Weighted cluster bounds for the spinless t–V model on the Cairo pentagonal lattice at n = 1/2

Spinless fermions move on an infinite two-dimensional lattice with sites A, B, C, D, E and F in each cell. Each cell's bonds, with the far end's cell offset in brackets, are of two types:
  α: A–C, A–E, B–D, B–E, B–F(1,0), D–A(1,0), B–C(0,1), F–A(0,1)
  β: C–D, E–F
Coordination numbers are 4 for A and B, and 3 for C, D, E and F.

  H = Σ_bonds [−t T_ij + V q_i q_j],

with T_ij = c†_i c_j + h.c. and q_i = n_i − ½. Here t = 1 and V = 2. There are n = 1/2 fermions per site, or 3 per cell, and e is the ground-state energy per site. How well do clusters of 2 to 14 sites bound e from below?

Bounds are rounded outwards (lower ones down, upper ones up), and a tiny safety margin can shift even round values. Unless stated otherwise, gaps and percentages come from the printed numbers.

Single bonds. First write H as a sum of two-site operators h.
  α, 8 per cell (1 = A, 2 = C): h = −T_12 + 2 q_1 q_2. With N = 0 to 2 fermions the lowest levels are 0.5, −1.5 and 0.5.
  β, 2 per cell (1 = C, 2 = D): the same h as α.
The minima add, so e ≥ [8 × (−1.5) + 2 × (−1.5)]/6 = −2.5000.

Upper bounds come from trial states. Uncorrelated sites, filled at random, have energy 0. A Hartree–Fock state in a doubled cell (densities that differ by up to 0.62 on equivalent sites) gives e ≤ −0.9876. Separate strips holding 9/10 of the bonds, in matrix-product states of bond dimension 120, give e ≤ −0.9893. A gap is the distance from a lower bound to −0.9893, relative to the energy 0.9893 gained over the uncorrelated sites.

Anderson's clusters. Averaging a ground state over the lattice's symmetries keeps its energy and gives equivalent terms equal means. The equivalent sites are A ~ B and C ~ D ~ E ~ F. So if a cluster operator h has the same total coefficient, for each type of term, as one cell of H − μ Σ q_i, then 6e = ⟨h⟩, which is at least the lowest level λ of h over all sectors of particle number. Each bound has its own best μ, and a cluster's means refer to a mixture of the lowest states of h with the right density. The table gives the lower bound on e when each total is shared equally, and when the shares are optimized. Sites are named by position, so B10 is site B of cell (1,0).
row | sites | shape | bonds | largest sector | equal weights | optimized | gap | seconds
(a) | A00 C00 D00 | path | 1α 1β | 3 | −2.0352 | −2.0352 | 106% | <0.1
(b) | A00 C00 D00 E00 | path | 2α 1β | 6 | −1.7153 | −1.6667 | 68% | <0.1
(c) | A00 B00 E00 F00 | star | 2α 1β | 6 | −1.4429 | −1.4429 | 46% | <0.1
(d) | A00 B00 C00 D00 E00 | 5-ring | 4α 1β | 10 | −1.3560 | −1.3466 | 36% | <0.1
(e) | A00 B00 C00 D00 A10 | tree | 3α 1β | 10 | −1.6039 | −1.4271 | 44% | <0.1
(f) | A00 B00 C00 D00 E00 F00 | 5-ring, one dangling site | 4α 2β | 20 | −1.4615 | −1.3360 | 35% | <0.1
(g) | B00 A01 B01 C01 D01 A11 | tree | 4α 1β | 20 | −1.4097 | −1.4097 | 42% | <0.1
(h) | A00 B00 C00 D00 E00 F00 C01 | 5-ring, two dangling sites | 5α 2β | 35 | −1.3600 | −1.2910 | 30% | 0.2
(i) | A00 B00 D00 E00 F00 C01 F10 | tree | 5α 1β | 35 | −1.3325 | −1.2753 | 29% | 0.1
(j) | B00 D00 A10 B10 E10 F10 A11 C11 | two 5-rings | 8α 1β | 70 | −1.3124 | −1.2595 | 27% | 0.1
(k) | B00 C00 D00 A10 B10 E10 F10 A11 | 5-ring, three dangling sites | 6α 2β | 70 | −1.3497 | −1.2768 | 29% | 0.2
(l) | A00 B00 C00 D00 E00 F00 A01 C01 F10 | two 5-rings, one dangling site | 8α 2β | 126 | −1.3015 | −1.2047 | 22% | 0.3
(m) | A00 B00 C00 D00 E00 F00 C01 A10 F10 | 5-ring, four dangling sites | 7α 2β | 126 | −1.3548 | −1.2121 | 23% | 0.4
(n) | B00 D00 C01 D01 A10 B10 E10 F10 A11 C11 | three 5-rings | 10α 2β | 252 | −1.2578 | −1.1905 | 20% | 0.4
(o) | B00 C00 D00 E00 C01 A10 B10 E10 F10 A11 | 5-ring, five dangling sites | 8α 2β | 252 | −1.3226 | −1.1885 | 20% | 0.5
(p) | B00 D00 C01 D01 A10 B10 C10 D10 E10 F10 A11 C11 | four 5-rings | 12α 3β | 924 | −1.2334 | −1.1738 | 19% | 0.7
(q) | B01 C01 D01 E01 C02 F10 A11 B11 C11 E11 F11 A12 | 5-ring, seven dangling sites | 10α 2β | 924 | −1.3257 | −1.1768 | 19% | 1
(r) | B00 C00 D00 C01 D01 A10 B10 C10 D10 E10 F10 A11 C11 D11 | four 5-rings, two dangling sites | 12α 5β | 3432 | −1.2229 | −1.1640 | 18% | 2
(s) | B00 C00 D00 E00 C01 D01 A10 B10 E10 F10 A11 C11 D11 E11 | three 5-rings, four dangling sites | 12α 4β | 3432 | −1.2262 | −1.1415 | 15% | 4
With equal weights (e), (f), (g), (h), (k), (m), (o) and (q) each lose to some smaller cluster. Optimized, (l) with 9 sites beats every equal-weight row. At equal size, optimized (i) beats (h), (o) beats (n) and (s) beats (r) despite having fewer bonds.

Number the sites as listed, from 1. Row (b) has bonds α 12 14, β 23. Its optimized weights, at μ = 0, round to
  h = −5.41 T_12 − 2.59 T_14 − 2 T_23 + 8.35 q_1 q_2 + 7.65 q_1 q_4 + 4 q_2 q_3.
With 0, 1, 2, … fermions the lowest levels are about 5.00, −8.15, −10.000, −8.15, 5.00. The proved minimum gives e ≥ −10.0001/6 ≥ −1.6667.

Row (d) has bonds α 13 15 24 25, β 34. Its optimized weights, at μ = −0.99, round to
  h = −3.85(T_13 + T_24)/2 − 4.15(T_15 + T_25)/2 − 2 T_34 + 7.88(q_1 q_3 + q_2 q_4)/2 + 8.12(q_1 q_5 + q_2 q_5)/2 + 4 q_3 q_4 + 1.98(q_1 + q_2)/2 + 3.01(q_3 + q_4)/2 + 0.95 q_5.
The levels are about 2.03, −4.83, −8.083, −8.077, −0.55, 7.97. The proved minimum gives e ≥ −8.0827/6 ≥ −1.3472. A separate certificate, not shown, has less rounded coefficients, and its own minimum over all particle numbers gives −1.3466.

Row (f) has bonds α 13 15 24 25, β 34 56. Its optimized weights, at μ = −0.66, round to
  h = −2.53(T_13 + T_24)/2 − 5.47(T_15 + T_25)/2 − 1.46 T_34 − 0.54 T_56 + 6.61(q_1 q_3 + q_2 q_4)/2 + 9.39(q_1 q_5 + q_2 q_5)/2 + 2.9 q_3 q_4 + 1.1 q_5 q_6 + 1.32(q_1 + q_2)/2 + 2.17(q_3 + q_4)/2 + 0.63 q_5 − 0.16 q_6.
The levels are about 3.02, −5.05, −8.018, −8.018, −8.018, −2.33, 6.98. The proved minimum gives e ≥ −8.0183/6 ≥ −1.3364. A separate certificate with less rounded coefficients gives −1.3360.

Row (j) has bonds α 12 16 23 35 45 48 67 78, β 56. In its certificate, at μ = −0.62, h is the sum over rows of the coefficient times the average of the operators.
operators | equal share | mean at equal shares (uncertified) | optimized coefficient, rounded
T_ij on α bonds, total −8:
  T_12, T_23, T_48, T_78 | 1/2 | 0.66 | −2.9
  T_16, T_35, T_45, T_67 | 1/2 | 0.33 | −5.1
q_i q_j on α bonds, total 16:
  q_1 q_2, q_2 q_3, q_4 q_8, q_7 q_8 | 1/2 | −0.14 | 4.96
  q_1 q_6, q_3 q_5, q_4 q_5, q_6 q_7 | 1/2 | −0.06 | 11.04
q_i on C, D, E and F, total 2.48:
  q_2, q_8 | 1/2 | −0.02 | 1.13
  q_5, q_6 | 1/2 | 0.03 | 1.35
The terms that leave no choice add −2 T_56 + 4 q_5 q_6 + 1.24(q_1 + q_3 + q_4 + q_7)/4.
The levels are about 3.14, −3.61, −5.89, −7.46, −7.557, −7.05, −4.56, −1.15, 6.86. The proved minimum gives e ≥ −7.5569/6 ≥ −1.2595. Equal weights let ⟨T_12⟩ exceed ⟨T_16⟩ by 0.33, and the optimum brings both to about 0.53.

Reweighting (j) gains 0.0529, or 16% of its gap at equal weights. By the unrounded bounds of separate runs, reweighting only T_ij gives 82% of that gain, only q_i q_j gives 64% and only q_i gives 3%. Reweighting all but T_ij gives 66%, all but q_i q_j gives 82% and all but q_i gives over 99%.

The gap 0.2702 of (j) splits among the terms of H by the difference of their uncertified means:
term | coefficient per site | mean in the bound | in the best trial state | part of the gap
T_ij on α bonds | −4/3 | 0.5349 | 0.3769 | 0.211
T_ij on β bonds | −1/3 | 0.4695 | 0.5569 | −0.029
q_i q_j on α bonds | 8/3 | −0.1211 | −0.0816 | 0.105
q_i q_j on β bonds | 2/3 | −0.1001 | −0.1257 | −0.017

Result: −1.1415 ≤ e ≤ −0.9893, a gap of 15%. The lower bound comes from row (s), by a separate certificate that is not shown.